A Delsarte–Yudin test of the axes through the tensor product of simplices with 3, 3 and 5 vertices as a ground state of 1/r⁴ on ℝP¹⁵

N = 45 undirected axes in ℝ¹⁶ act as classical particles. Two at an angle θ have the distance r = sin θ. The energy E sums 1/r⁴ over all 990 pairs, and E₀ is its minimum. The candidate is the axes through the tensor products of unit vectors to the vertices of regular simplices of 3, 3 and 5 points.

Bounds are rounded outwards (lower ones down, upper ones up). Unlike other decimals, differences from a bound (also as percentages) use its printed value.

Inner products multiply. Changing a factor contributes −1/2, −1/2 and −1/4 respectively, in 2, 2 and 4 ways. For axes these inner products are squared.

With t = cos²θ, a pair has f(t) = 1/(1 − t)². The zonal polynomials of ℝP¹⁵ are P₁ = (16t − 1)/15, P₂ = (120t² − 36t + 1)/85, P₃ = (704t³ − 440t² + 60t − 1)/323, … Decimals are calculated from unrounded values, and then rounded.
t | partners n | f | P₁ | P₂ | P₃
1/256 | 16 | 65536/65025 | −1/16 | 83/8192 | −0.0023910
1/64 | 16 | 4096/3969 | −1/20 | 239/43520 | −685/1323008
1/16 | 8 | 256/225 | 0 | −5/544 | 77/20672
1/4 | 4 | 16/9 | 1/5 | −1/170 | −5/646
So E/N = ½ Σ n f = 24.4255. The candidate's structure factors S_k = 1 + Σ n P_k are S₁ = 0, S₂ = 10035/8704, S₃ = 0.95230, so it's a 1-design. Any configuration's S_k are sums of squares, and for h = Σ c_k P_k,
2E/N = 45c₀ − h(1) + Σ n (f − h) + Σ_(k≥1) c_k S_k.
A bound needs h ≤ f and c₁, c₂, … ≥ 0.

Interpolating f at its own 1/256, 1/256, 1/64, 1/64, 1/16, 1/16, 1/4, 1/4 gives Newton coefficients 65536/65025, 2.02362, 3.09585, 4.20161, 5.66513, 7.30511, 11.844, 18.5971, and h = 1.17444 + 3.49284 P₁ + 6.92271 P₂ + 10.2141 P₃ + 10.8221 P₄ + 7.6341 P₅ + 3.17689 P₆ + 0.587403 P₇. It proves E₀/N ≥ 4.41, and misses the candidate by (c₂S₂ + c₃S₃ + c₄S₄ + c₅S₅ + c₆S₆ + c₇S₇)/2 ≈ 20.0.

With S₁ = 0 the 44 partners have the mean t = 29/704, so Jensen's inequality suggests a tangent nearby. At t = 1/20, f = 400/361 and f′ = 16000/6859, so the tangent is h = 7800/6859 + (15000/6859) P₁. The slack f − h = (400/6859)(t − 1/20)²(59 − 40t)/(1 − t)² is nonnegative on [0, 1). Hence E₀/N ≥ (45c₀ − h(1))/2 = (45 × 7800/6859 − 1200/361)/2, and
23.924 ≤ E₀/N ≤ 24.426.

These bounds differ by 0.502, which is 35% of the 1.42 saved over random positions. Of the slack, 11.7% comes from t = 1/256, 6.6% from t = 1/64, 0.5% from t = 1/16 and 81.2% from t = 1/4. The candidate is not a ground state: numerical descent reaches a verified E/N ≤ 23.949, which is below the candidate's E/N by 0.477, or 95% of the gap. So 23.924 ≤ E₀/N ≤ 23.949.